Is the CCSD density matrix that of any state? The cyclopentadienyl anion (C₅H₅⁻) with C1–H1 at 2.2 Å, (10e, 10o)

The model geometry is planar D5h, with these bond lengths in Å: C1–C2, C1–C5, C2–C3, C3–C4, C4–C5 1.39; C1–H1, C2–H2, C3–H3, C4–H4, C5–H5 1.09. From there C1–H1 is set to 2.2 Å, the pieces moving rigidly. H is the Coulomb Hamiltonian of 10 electrons in the 10 natural orbitals of a ¹A₁ CASSCF/6-31G solution, with 13 inner orbitals (7 a₁, 1 b₁, 5 b₂) kept full. This finite model is defined by its integrals in double precision, and its lower bounds say nothing about the continuum.

Orbitals (C2v labels; main atomic weights):
1 (a₁): σ(C1–C2, C1–C5); C1 2s 44%, C2/C5 2p 41%
2 (b₂): σ(C1–C2, C1–C5); C1 2p 50%, C2/C5 2p 38%
3 (a₂): π(C2–C3, C4–C5); C2/C5 2p 71%, C3/C4 2p 28%
4 (b₁): π(C1–C2, C1–C5); C1 2p 58%, C2/C5 2p 35%
5 (a₁): σ(C1–H1); H1 1s 58%, C1 2p 32%
6 (a₁): σ*(C1–H1); H1 1s 41%, C1 2p 41%
7 (b₁): π*(C1–C2, C1–C5); C2/C5 2p 50%, C1 2p 42%
8 (a₂): π*(C–C); C3/C4 2p 63%, C2/C5 2p 29%
9 (b₂): σ*(C1–C2, C1–C5); C1 2p 46%, C2/C5 2p 30%
10 (a₁): σ*(C1–C2, C1–C5); C1 2s 34%, C2/C5 2p 29%, C2/C5 2s 19%

The determinant Φ with occupations |2222200000⟩ lies at −191.9280 hartree. E is H's lowest singlet eigenvalue, in millihartree (mEh) from there, and −E will be called the correlation energy. Which positivity conditions do the CCSD moments break, and does that take the CCSD energy below E?

Energy bounds are rounded outwards (lower ones down, upper ones up), and the Hartree–Fock, MP2, CCSD and CCSD(T) energies towards E. The bounds' gaps, and the percentages that follow, come from the printed numbers.

⟨H⟩ is linear in the one- and two-electron density matrices (the moments), so its minimum under conditions that every state obeys is a lower bound, here certified in interval arithmetic. The minimizing moments are called the optimum. With annihilators a, occupations n = a†a and their total N, ⟨B†B⟩ ≥ 0 for any linear combination B of monomials aa (D), a†a† (Q) or a†a (G). For aaa (T1) or a†aa (T2), the three-electron terms cancel in ⟨B†B + BB†⟩ ≥ 0. The moments are spin-invariant, and obey the sum rules ⟨X(N − 10)⟩ = ⟨XS_z⟩ = 0 for X = 1 or a†a.

Full CI (4,956 ¹A₁ functions) gives a state Ψ with the leading weights |2222200000⟩ 0.818, |2222020000⟩ 0.110, |2220202000⟩ 0.0093, |2211201100⟩ 0.0087, |2202200200⟩ 0.0077, |2121201010⟩ 0.0052. Ψ proves E ≤ −165.114 and is numerically exact, so a lower bound's gap to that is its own slack. MP2, CCSD (iterated from the CISD amplitudes) and CCSD(T) are floating-point values for the same H, on the restricted Hartree–Fock solution that Φ relaxes to. Its HOMO–LUMO gap is 0.37 hartree. In mEh from Φ, it lies at −2.520, MP2 at −120.015, CCSD at −162.033 and CCSD(T) at −164.735.

The CCSD moments are symmetrized matrix elements between its left (Λ) and right states. They obey the sum rules and give its energy, but since the two states differ, squares need not be positive. Like the optima, they are uncertified. In this selection, n with no arrow counts both spins, and S is an orbital's spin.
rounded mean of | Ψ | CCSD | DQG+T1+T2 | DQG
n₁ | 1.983 | 1.984 | 1.982 | 1.974
n₂ | 1.975 | 1.976 | 1.974 | 1.968
n₃ | 1.959 | 1.960 | 1.957 | 1.937
n₄ | 1.945 | 1.946 | 1.943 | 1.919
n₅ | 1.756 | 1.766 | 1.755 | 1.749
n₆ | 0.248 | 0.237 | 0.250 | 0.277
n₇ | 0.062 | 0.059 | 0.064 | 0.073
n₈ | 0.034 | 0.033 | 0.035 | 0.049
n₉ | 0.021 | 0.020 | 0.021 | 0.028
n₁₀ | 0.019 | 0.018 | 0.020 | 0.027
a†₆↑a†₆↓a₅↓a₅↑ | −0.319 | −0.314 | −0.318 | −0.319
a†₇↑a†₇↓a₄↓a₄↑ | −0.103 | −0.104 | −0.104 | −0.107
a†₈↑a†₈↓a₃↓a₃↑ | −0.095 | −0.095 | −0.096 | −0.121
S₃·S₇ | −0.010 | −0.010 | −0.010 | −0.010
S₄·S₈ | −0.008 | −0.008 | −0.009 | −0.017

An eigenvalue is the least value of a condition's mean square over B with coefficients of norm 1. For the CCSD moments:
condition | eigenvalue | its operator B
D | −0.00026 | 0.58 a₇↓a₆↑ − 0.58 a₇↑a₆↓ − 0.38 a₁₀↓a₇↑ + 0.38 a₁₀↑a₇↓ − 0.12 a₉↓a₈↑ + …
Q | −0.00035 | 0.65 a†₄↑a†₄↓ − 0.63 a†₅↑a†₅↓ + 0.26 a†₁↑a†₅↓ − 0.26 a†₁↓a†₅↑ − 0.21 a†₆↑a†₆↓ + …
G | −0.00075 | 0.42 a†₅↑a₆↑ + 0.42 a†₅↓a₆↓ + 0.38 a†₄↑a₇↑ + 0.38 a†₄↓a₇↓ − 0.26 a†₃↑a₈↑ + …
T1 | above −10⁻⁵ | –
T2 | −0.0019 | 0.47 n₆↑a₅↑ + 0.46 n₆↓a₅↑ − 0.43 a†₅↓a₆↓a₆↑ − 0.41 n₅↓a₅↑ + 0.14 n₁₀↑a₅↑ + …

CCSD violates D, for example on orbitals 6 [σ*(C1–H1)], 7 [π*(C1–C2, C1–C5)] and 10 [σ*(C1–C2, C1–C5)]. Take B₁ = a₁₀↑a₇↑ and B₂ = a₇↑a₆↑.
rounded mean of | Ψ | CCSD
B₁†B₁ = n₇↑n₁₀↑ | 0.001176 | 0.000785
B₂†B₂ = n₆↑n₇↑ | 0.003838 | 0.000071
B₁†B₂ = −n₇↑a†₁₀↑a₆↑ | −0.000218 | −0.000280
In the last column the cross term's size exceeds the Cauchy–Schwarz limit √(0.000785×0.000071) = 0.000236. For B = B₁ + 3B₂, ⟨B†B⟩ = 0.000785 + 9×0.000071 − 6×0.000280 = −0.000256, against 0.034410 in Ψ.

CCSD violates Q, for example on orbitals 1 [σ(C1–C2, C1–C5)], 5 [σ(C1–H1)] and 6 [σ*(C1–H1)]. Take B₁ = a†₆↑a†₆↓, B₂ = a†₅↑a†₅↓ and B₃ = a†₁↑a†₅↓.
rounded mean of | Ψ | CCSD
B₁†B₁ = (1−n₆↑)(1−n₆↓) = 1 − n₆↑ − n₆↓ + n₆↑n₆↓ | 0.87079 | 0.87654
B₂†B₂ = (1−n₅↑)(1−n₅↓) = 1 − n₅↑ − n₅↓ + n₅↑n₅↓ | 0.11769 | 0.11277
B₃†B₃ = (1−n₁↑)(1−n₅↓) = 1 − n₁↑ − n₅↓ + n₁↑n₅↓ | 0.00135 | 0.00031
B₁†B₂ = a₆↓a₆↑a†₅↑a†₅↓ = a†₅↑a†₅↓a₆↓a₆↑ | −0.31873 | −0.31426
B₁†B₃ = a₆↓a₆↑a†₁↑a†₅↓ = a†₁↑a†₅↓a₆↓a₆↑ | 0.00032 | 0.00255
B₂†B₃ = −(1 − n₅↓)a†₁↑a₅↑ | 0.00035 | −0.00062
For B = 4B₁ + 11B₂ − 8B₃, the last column gives ⟨B†B⟩ = 16×0.87654 + 121×0.11277 + 64×0.00031 − 88×0.31426 − 64×0.00255 + 176×0.00062 = −0.01931, against 0.12921 in Ψ.

CCSD violates G, for example on orbitals 2 [σ(C1–C2, C1–C5)], 4 [π(C1–C2, C1–C5)], 5 [σ(C1–H1)], 6 [σ*(C1–H1)], 7 [π*(C1–C2, C1–C5)] and 8 [π*(C–C)]. Take B₁ = a†₆↑a₄↓, B₂ = a†₅↑a₇↓ and B₃ = a†₂↑a₈↓.
rounded mean of | Ψ | CCSD
B₁†B₁ = n₄↓(1−n₆↑) = n₄↓ − n₄↓n₆↑ | 0.854138 | 0.856819
B₂†B₂ = (1−n₅↑)n₇↓ = n₇↓ − n₅↑n₇↓ | 0.005138 | 0.001342
B₃†B₃ = (1−n₂↑)n₈↓ = n₈↓ − n₂↑n₈↓ | 0.000805 | 0.000541
B₁†B₂ = a†₄↓a₆↑a†₅↑a₇↓ = a†₄↓a†₅↑a₇↓a₆↑ | −0.035933 | −0.033413
B₁†B₃ = a†₄↓a₆↑a†₂↑a₈↓ = −a†₂↑a†₄↓a₈↓a₆↑ | 0.007018 | 0.006097
B₂†B₃ = a†₇↓a₅↑a†₂↑a₈↓ = −a†₂↑a†₇↓a₈↓a₅↑ | −0.000048 | −0.000040
For B = B₁ + 22B₂ − 8B₃, the last column gives ⟨B†B⟩ = 0.856819 + 484×0.001342 + 64×0.000541 − 44×0.033413 − 16×0.006097 + 352×0.000040 = −0.012673, against 1.716006 in Ψ.

The lower bounds L are:
conditions | L | gap over −E | seconds
DQ | −1788.261 | 983% | 0.3
DQG | −196.965 | 19% | 0.4
DQG+T1 | −178.177 | 7.9% | 1.1
DQG+T1+T2 | −166.299 | 0.72% | 8.3
Each comes with an identity ⟨H⟩ − L = a sum of squares, which holds for any moments that obey the sum rules. Split by condition, the certificates found give, in mEh:
certificate | moments | D | Q | G | T1 | T2 | rounding | ⟨H⟩ − L
DQ | Ψ | 794.195 | 828.951 | – | – | – | 0.001 | 1623.147
DQ | CCSD | 795.090 | 831.139 | – | – | – | −0.001 | 1626.228
DQG | Ψ | 5.458 | 4.250 | 22.141 | – | – | 0.002 | 31.851
DQG | CCSD | 5.241 | 4.455 | 25.236 | – | – | 0.000 | 34.932
DQG+T1 | Ψ | 0.392 | 0.800 | 4.059 | 7.811 | – | 0.001 | 13.063
DQG+T1 | CCSD | 0.369 | 0.872 | 7.130 | 7.772 | – | 0.001 | 16.144
DQG+T1+T2 | Ψ | 0.015 | 0.044 | 0.296 | 0.023 | 0.806 | 0.001 | 1.185
DQG+T1+T2 | CCSD | 0.022 | 0.090 | 1.375 | 0.060 | 2.721 | −0.002 | 4.266

CCSD is at least 3.081 mEh above E (about 1.9% of −E), although no state has its moments. CCSD(T) is at least 0.379 mEh above E (about 0.23% of −E). MP2 is at least 45.099 mEh above E (about 27% of −E).